Conserved strings in the cluster model in a field on a star with three arms

Each site has a spin ½ with Pauli matrices X, Y, Z, and a string is a product of these. Find the lowest eigenvalue E₀, and the next, of
  (a) H = −4X₁Z₂Z₃Z₄ − 4Z₁X₂ − 4Z₁X₃ − 4Z₁X₄ − X₁ − X₂ − X₃ − X₄
  (b) H = −X₁Z₂Z₃Z₄ − 2Z₁X₂ − 2Z₁X₃ − 2Z₁X₄ − X₁ − 3X₂ − 3X₃ − 3X₄
  (c) H = −X₁Z₂Z₃Z₄ − 4Z₁X₂ − 4Z₁X₃ − 4Z₁X₄ − 2X₁ − 3X₂ − 3X₃ − 3X₄
  (d) H = −2X₁Z₂Z₃Z₄ − 2Z₁X₂ − 2Z₁X₃ − 2Z₁X₄ − X₁ − X₂ − X₃ − X₄

Lower bounds are rounded down. Percentages come from the rounded numbers as printed.

(a) A sum Σ aP of mutually anticommuting strings squares to Σ a², so it is at least −√(Σ a²). Splitting the terms into such groups,
  −X₁ − 4Z₁X₂ ≥ −√(1 + 16) = −√17
  −X₄ − 4X₁Z₂Z₃Z₄ ≥ −√(1 + 16) = −√17
  −X₂ − X₃ − 4Z₁X₃ − 4Z₁X₄ ≥ −10 (term by term)
and E₀ ≥ −10 − 2√17 ≥ −18.2463.

The independent strings q₁ = X₂X₃ and q₂ = X₂X₄ commute with each other and with every term, so each can be set to ±1. Since Z₁X₃ = q₁·Z₁X₂, Z₁X₄ = q₂·Z₁X₂, X₃ = q₁·X₂, X₄ = q₂·X₂,
  H = −4X₁Z₂Z₃Z₄ + (−1 − q₁ − q₂)X₂ + (−4 − 4q₁ − 4q₂)Z₁X₂ − X₁.
Here X₁Z₂Z₃Z₄ and X₂ anticommute, and Z₁X₂ and X₁ anticommute, while the two groups commute. In a sector both groups and their product are traceless, so each gives a square root with either sign.

Each row is a sector. Its lowest level is the constant, if any, minus the length of each vector of coefficients.
q₁ q₂ | coefficients of X₁Z₂Z₃Z₄, X₂ | coefficients of Z₁X₂, X₁ | lowest level
+ + | (−4, −3) | (−12, −1) | −5 − √145 ≈ −17.042
+ − | (−4, −1) | (−4, −1) | −2√17 ≈ −8.246
− + | (−4, −1) | (−4, −1) | −2√17 ≈ −8.246
− − | (−4, 1) | (4, −1) | −2√17 ≈ −8.246

Each choice of the q's and of the roots' signs holds one state. So E₀ = −5 − √145 ≈ −17.0416, with one state. The next level is −2√17, and the gap is 5 − 2√17 + √145 ≈ 8.7954. The first bound was 7.1% too low.

(b) Grouping the terms,
  −X₁ − 2Z₁X₂ ≥ −√(1 + 4) = −√5
  −3X₄ − X₁Z₂Z₃Z₄ ≥ −√(9 + 1) = −√10
  −3X₂ − 3X₃ − 2Z₁X₃ − 2Z₁X₄ ≥ −10 (term by term)
and E₀ ≥ −10 − √5 − √10 ≥ −15.3984.

As before,
  H = −X₁Z₂Z₃Z₄ + (−3 − 3q₁ − 3q₂)X₂ + (−2 − 2q₁ − 2q₂)Z₁X₂ − X₁.

q₁ q₂ | coefficients of X₁Z₂Z₃Z₄, X₂ | coefficients of Z₁X₂, X₁ | lowest level
+ + | (−1, −9) | (−6, −1) | −√37 − √82 ≈ −15.138
+ − | (−1, −3) | (−2, −1) | −√5 − √10 ≈ −5.398
− + | (−1, −3) | (−2, −1) | −√5 − √10 ≈ −5.398
− − | (−1, 3) | (2, −1) | −√5 − √10 ≈ −5.398

Each choice of the q's and of the roots' signs holds one state. So E₀ = −√37 − √82 ≈ −15.1381, with one state. The next level is −√5 − √10, and the gap is −√5 − √10 + √37 + √82 ≈ 9.7398. The first bound was 1.7% too low.

(c) Grouping the terms,
  −2X₁ − 4Z₁X₂ ≥ −√(4 + 16) = −2√5
  −3X₄ − X₁Z₂Z₃Z₄ ≥ −√(9 + 1) = −√10
  −3X₂ − 3X₃ − 4Z₁X₃ − 4Z₁X₄ ≥ −14 (term by term)
and E₀ ≥ −14 − 2√5 − √10 ≥ −21.6345.

As before,
  H = −X₁Z₂Z₃Z₄ + (−3 − 3q₁ − 3q₂)X₂ + (−4 − 4q₁ − 4q₂)Z₁X₂ − 2X₁.

q₁ q₂ | coefficients of X₁Z₂Z₃Z₄, X₂ | coefficients of Z₁X₂, X₁ | lowest level
+ + | (−1, −9) | (−12, −2) | −2√37 − √82 ≈ −21.221
+ − | (−1, −3) | (−4, −2) | −2√5 − √10 ≈ −7.634
− + | (−1, −3) | (−4, −2) | −2√5 − √10 ≈ −7.634
− − | (−1, 3) | (4, −2) | −2√5 − √10 ≈ −7.634

Each choice of the q's and of the roots' signs holds one state. So E₀ = −2√37 − √82 ≈ −21.2209, with one state. The next level is −2√5 − √10, and the gap is −2√5 − √10 + 2√37 + √82 ≈ 13.5865. The first bound was 1.9% too low.

(d) Grouping the terms,
  −X₁ − 2Z₁X₂ ≥ −√(1 + 4) = −√5
  −X₄ − 2X₁Z₂Z₃Z₄ ≥ −√(1 + 4) = −√5
  −X₂ − X₃ − 2Z₁X₃ − 2Z₁X₄ ≥ −6 (term by term)
and E₀ ≥ −6 − 2√5 ≥ −10.4722.

As before,
  H = −2X₁Z₂Z₃Z₄ + (−1 − q₁ − q₂)X₂ + (−2 − 2q₁ − 2q₂)Z₁X₂ − X₁.

q₁ q₂ | coefficients of X₁Z₂Z₃Z₄, X₂ | coefficients of Z₁X₂, X₁ | lowest level
+ + | (−2, −3) | (−6, −1) | −√13 − √37 ≈ −9.688
+ − | (−2, −1) | (−2, −1) | −2√5 ≈ −4.472
− + | (−2, −1) | (−2, −1) | −2√5 ≈ −4.472
− − | (−2, 1) | (2, −1) | −2√5 ≈ −4.472

Each choice of the q's and of the roots' signs holds one state. So E₀ = −√13 − √37 ≈ −9.6883, with one state. The next level is −2√5, and the gap is −2√5 + √13 + √37 ≈ 5.2162. The first bound was 8.1% too low.